Anisotropic Rabi model: which of two sectors lies lower

A doublet (σz = ±1, σ₊ = σ₋† = |↑⟩⟨↓|) couples to an untruncated oscillator a. In units of a's quantum,
H = a†a + 0.5σz + 0.2(aσ₊ + a†σ₋) + 1.5(a†σ₊ + aσ₋).
E₁ is the lowest energy among the states that H connects to |0,↓⟩ (no quanta), and E₂ the same for |0,↑⟩. Enclose E₂ − E₁.

Bounds, which may include a small safety margin, are rounded outwards (lower ones down, upper ones up), and pivots are rounded down. Gaps come from the printed numbers.

First sector. aσ₊ annihilates |0,↓⟩, and a†σ₊ and a†σ₋ alternately generate |0,↓⟩, |1,↑⟩, |2,↓⟩, |3,↑⟩, |4,↓⟩, …. In this chain d(n) = ⟨n|H|n⟩ and β(n) = ⟨n−1|H|n⟩², counting sites from 0.
|2j,↓⟩: d(2j) = 2j − 0.5, β(2j) = 0.04(2j).
|2j+1,↑⟩: d(2j+1) = (2j+1) + 0.5 = 2j + 1.5, β(2j+1) = 2.25(2j+1).
Thus d = −0.5, 1.5, 1.5, 3.5, 3.5, 5.5, 5.5, 7.5, … and β = 0, 2.25, 0.08, 6.75, 0.16, 11.25, 0.24, 15.75, ….

Second sector. aσ₋ annihilates |0,↑⟩, and a†σ₋ and a†σ₊ alternately generate |0,↑⟩, |1,↓⟩, |2,↑⟩, |3,↓⟩, |4,↑⟩, ….
|2j,↑⟩: d(2j) = 2j + 0.5, β(2j) = 2.25(2j).
|2j+1,↓⟩: d(2j+1) = (2j+1) − 0.5 = 2j + 0.5, β(2j+1) = 0.04(2j+1).
Thus d = 0.5, 0.5, 2.5, 2.5, 4.5, 4.5, 6.5, 6.5, … and β = 0, 0.04, 4.5, 0.12, 9, 0.2, 13.5, 0.28, ….

In the first sector, ψ = (20, −11, 2, −1) has Σψ² = 526 and Σdψ² = −200 + 181.5 + 6 + 3.5 = −9, and the links subtract 2(220√2.25 + 22√0.08 + 2√6.75) ≥ 682.83, so ⟨H⟩ ≤ (−9 − 682.83)/526 ≤ −1.315. For any weight q > 0, a link can lower the energy by at most qψ(n)² + (β/q)ψ(n−1)², by a completed square. So H ≥ diag R, with R(n) = d(n) − q(n) − β(n+1)/q(n+1) and q(0) = 0. In the second sector, q(2j) = 0.9(2j) and q(2j+1) = 0.25(2j+1) give
R(2j) = 2j + 0.5 − 0.9(2j) − 0.16 = 0.2j + 0.34,
R(2j+1) = 2j + 0.5 − 0.25(2j+1) − 2.5 = 1.5j − 2.25.
Beyond site 4, R(n) ≥ R(5) = 0.75 ≥ x = −0.887, so there the pivots of H − x, eliminated inwards by p(n) = d(n) − x − β(n+1)/p(n+1), are at least q(n). From q(5) = 1.25, rounding down:
p(4): 5.387 − 0.2/1.25 → 5.227
p(3): 3.387 − 9/5.227 → 1.665
p(2): 3.387 − 0.12/1.665 → 3.314
p(1): 1.387 − 4.5/3.314 → 0.029
p(0): 1.387 − 0.04/0.029 → 0.007
All are positive, so E₂ ≥ −0.887 > −1.315 ≥ E₁.

Conversely, for E₂, ψ = (7, −50, 32, −6, 4) has Σψ² = 3625 and Σdψ² = 24.5 + 1250 + 2560 + 90 + 72 = 3996.5, and the links subtract 2(350√0.04 + 1600√4.5 + 192√0.12 + 24√9) ≥ 7205.2, so ⟨H⟩ ≤ (3996.5 − 7205.2)/3625 ≤ −0.885. For E₁, q(2j) = 0.125(2j) and q(2j+1) = 0.9(2j+1) give
R(2j) = 2j − 0.5 − 0.125(2j) − 2.5 = 1.75j − 3,
R(2j+1) = 2j + 1.5 − 0.9(2j+1) − 0.32 = 0.2j + 0.28.
Beyond site 3, R(n) ≥ R(4) = 0.5 ≥ x = −1.318, and from q(4) = 0.5:
p(3): 4.818 − 0.16/0.5 → 4.498
p(2): 2.818 − 6.75/4.498 → 1.317
p(1): 2.818 − 0.08/1.317 → 2.757
p(0): 0.818 − 2.25/2.757 → 0.001
Hence 0.428 ≤ E₂ − E₁ ≤ −0.885 + 1.318 = 0.433.

With more digits, and the two gaps' sum relative to the splitting of about 0.430:
last site kept | E₁ | E₂ | both gaps/splitting | decided | time
1 | [−1.380, −1.302] | [−2.02, 0.31] | 5.6 | no | 6 ms
2 | [−1.356, −1.309] | [−0.913, −0.866] | 0.22 | yes | 5 ms
3 | [−1.31650, −1.31552] | [−0.905, −0.876] | 0.070 | yes | 6 ms
4 | [−1.315717, −1.315617] | [−0.88655, −0.88593] | 0.0017 | yes | 7 ms
6 | [−1.31566543, −1.31566520] | [−0.8861416, −0.8861391] | 6.3e-6 | yes | 6 ms
So 0.4295236 ≤ E₂ − E₁ ≤ 0.4295264 from the last row, against 1 without the coupling. The last row's upper states have ⟨a†a⟩ ≈ 0.252 and ⟨σz⟩ ≈ −0.544, against ⟨a†a⟩ ≈ 1.30 and ⟨σz⟩ ≈ −0.400 (uncertified).

With the couplings scaled by λ:
λ | E₂ − E₁
0.25 | [0.920, 0.921]
0.5 | [0.773, 0.774]
0.75 | [0.603, 0.604]
1 | [0.429, 0.430]
1.25 | [0.258, 0.259]
1.5 | [0.101, 0.102]
2 | [−0.00914, −0.00913]
Both levels are continuous in λ, so they cross between λ = 1.5 and 2.